12 to 23 fermions held together by a Gaussian well in one dimension

N identical fermions move in the one-dimensional continuum at zero total momentum, with H = Σpᵢ²/2m + Σv(rᵢⱼ) over all pairs and v(r) = −8 exp(−r²). Units are ħ = m = 1. They have four spin states. Bound the bottom E of the spectrum when these hold 3 + 3 + 3 + 3, 4 + 4 + 3 + 3, 4 + 4 + 4 + 3 or 6 + 6 + 6 + 5 particles.

Bounds are rounded outwards (lower ones down, upper ones up), with each boson energy in the summary rounded up. Gaps come from the printed numbers.

Pairs. At zero total momentum H is the sum over pairs of ap² + v with a = 2/N (Hall–Post), so an even pair is above that operator's lowest even level, and an odd pair above its lowest odd one (0 if there is none). Even pairs outnumber odd ones by at most Σ(column − row) over the Young diagram whose columns are the spin populations.
Stars. H is also half the sum, over each choice of a central particle, of the others moving independently around it in ap² + v with a = 1/(N − 1) (Lévy-Leblond). They must fill its levels by Pauli's rule. Let Fₙ be the sum of the lowest n, and F′ₙ the same for particles that must vanish at the centre, which see each odd level twice. A spin state with n particles then contributes [(N − n)Fₙ + nF′ₙ₋₁]/2.
Upper bounds come from determinants of oscillator orbitals, the lowest being exp(−r²/2s). With Q quanta, their internal kinetic energy is (Q + (1/2)(N − 1))/2s, and their potential energy is a sum of Talmi integrals Iₖ, the means of v in the densities r²ᵏ exp(−r²/2s). As v is concave in r², any tangent α + λr² lies above it, and that solvable problem bounds E from the same side (envelope theory).

N = 3 + 3 + 3 + 3. At a = 1/6 the even and odd levels are at least −6.909 and −4.859. The diagram gives 6, so at least 30 of the 66 pairs are odd, and E ≥ 36 × (−6.909) + 30 × (−4.859) ≥ −394.5. At a = 1/11 the lowest states are at or above −7.182, −5.617, −4.200 and −2.942, so E ≥ 18 F₃ + 6 F′₂ = 18 × (−16.999) + 6 × (−11.234) ≥ −373.4. The determinant has Q = 12 and ⟨H⟩ = 8.75/s + (963/32)I₀ + (171/8)I₁ + (45/16)I₂ + (15/8)I₃ + (315/32)I₄. At s = 0.1, I₀, I₁, … ≈ −7.303, −6.086, −5.072, −4.226, −3.522, so ⟨H⟩ ≈ 87.5 − 406.7 and E ≤ −319.2. The tangent at r = 0.512 has α ≈ −7.769 and λ ≈ 6.155, so E ≤ 66α + 17.5√(24λ) ≤ −300.0.

N = 4 + 4 + 3 + 3. At a = 1/7 the even and odd levels are at least −6.985 and −5.069. The diagram gives 1, so at least 45 of the 91 pairs are odd, and E ≥ 46 × (−6.985) + 45 × (−5.069) ≥ −549.5. At a = 1/13 the lowest states are at or above −7.245, −5.794, −4.469, −3.275 and −2.226, so E ≥ 10 F₄ + 4 F′₃ + 11 F₃ + 3 F′₂ = 10 × (−20.783) + 4 × (−14.863) + 11 × (−17.508) + 3 × (−11.588) ≥ −494.7. The determinant has Q = 18 and ⟨H⟩ = 12.25/s + ⟨V⟩. At s = 0.0965, ⟨H⟩ ≈ 126.94 − 544.57 and E ≤ −417.6. The tangent at r = 0.539 has α ≈ −7.721 and λ ≈ 5.983, so E ≤ 91α + 24.5√(28λ) ≤ −385.5.

N = 4 + 4 + 4 + 3. At a = 2/15 the even and odd levels are at least −7.018 and −5.159. The diagram gives 0, so on average at least 52.5 of the 105 pairs are odd, and E ≥ 52.5 × (−7.018) + 52.5 × (−5.159) ≥ −639.3. At a = 1/14 the lowest states are at or above −7.271, −5.869, −4.583, −3.419 and −2.386, so E ≥ 16.5 F₄ + 6 F′₃ + 6 F₃ + 1.5 F′₂ = 16.5 × (−21.142) + 6 × (−15.157) + 6 × (−17.723) + 1.5 × (−11.738) ≥ −563.8. The determinant has Q = 21 and ⟨H⟩ = 14/s + ⟨V⟩. At s = 0.0943, ⟨H⟩ ≈ 148.5 − 623.0 and E ≤ −474.5. The tangent at r = 0.547 has α ≈ −7.706 and λ ≈ 5.931, so E ≤ 105α + 28√(30λ) ≤ −435.6.

N = 6 + 6 + 6 + 5. At a = 2/23 the even and odd levels are at least −7.199 and −5.665. The diagram gives −22, so on average at least 137.5 of the 253 pairs are odd, and E ≥ 115.5 × (−7.199) + 137.5 × (−5.665) ≥ −1611. At a = 1/22 the lowest states are at or above −7.415, −6.278, −5.214, −4.225, −3.316, −2.491 and −1.756, so E ≥ 25.5 F₆ + 9 F′₅ + 9 F₅ + 2.5 F′₄ = 25.5 × (−28.939) + 9 × (−23.497) + 9 × (−26.448) + 2.5 × (−21.006) ≥ −1240. The determinant has Q = 55 and ⟨H⟩ = 33/s + ⟨V⟩. At s = 0.0849, ⟨H⟩ ≈ 388.7 − 1390.5 and E ≤ −1001. The tangent at r = 0.614 has α ≈ −7.556 and λ ≈ 5.487, so E ≤ 253α + 66√(46λ) ≤ −863.

Summary. The first bound puts every pair in the even level. The gap is between the best lower bound and the upper one, relative to the size of the lower bound.
N | no Pauli rule | parity | stars | upper bound | gap
3 + 3 + 3 + 3 | −456.0 | −394.5 | −373.4 | −319.2 | 15% (stars)
4 + 4 + 3 + 3 | −635.7 | −549.5 | −494.7 | −417.6 | 16% (stars)
4 + 4 + 4 + 3 | −736.9 | −639.3 | −563.8 | −474.5 | 16% (stars)
6 + 6 + 6 + 5 | −1822 | −1611 | −1240 | −1001 | 19% (stars)
Subtracting the energy of a Gaussian state of as many bosons proves that antisymmetry costs at least −373.4 + 455.8 = 82.4 for N = 12, −494.7 + 635.5 = 140.8 for N = 14, −563.8 + 736.7 = 172.9 for N = 15 and −1240 + 1821 = 581 for N = 23.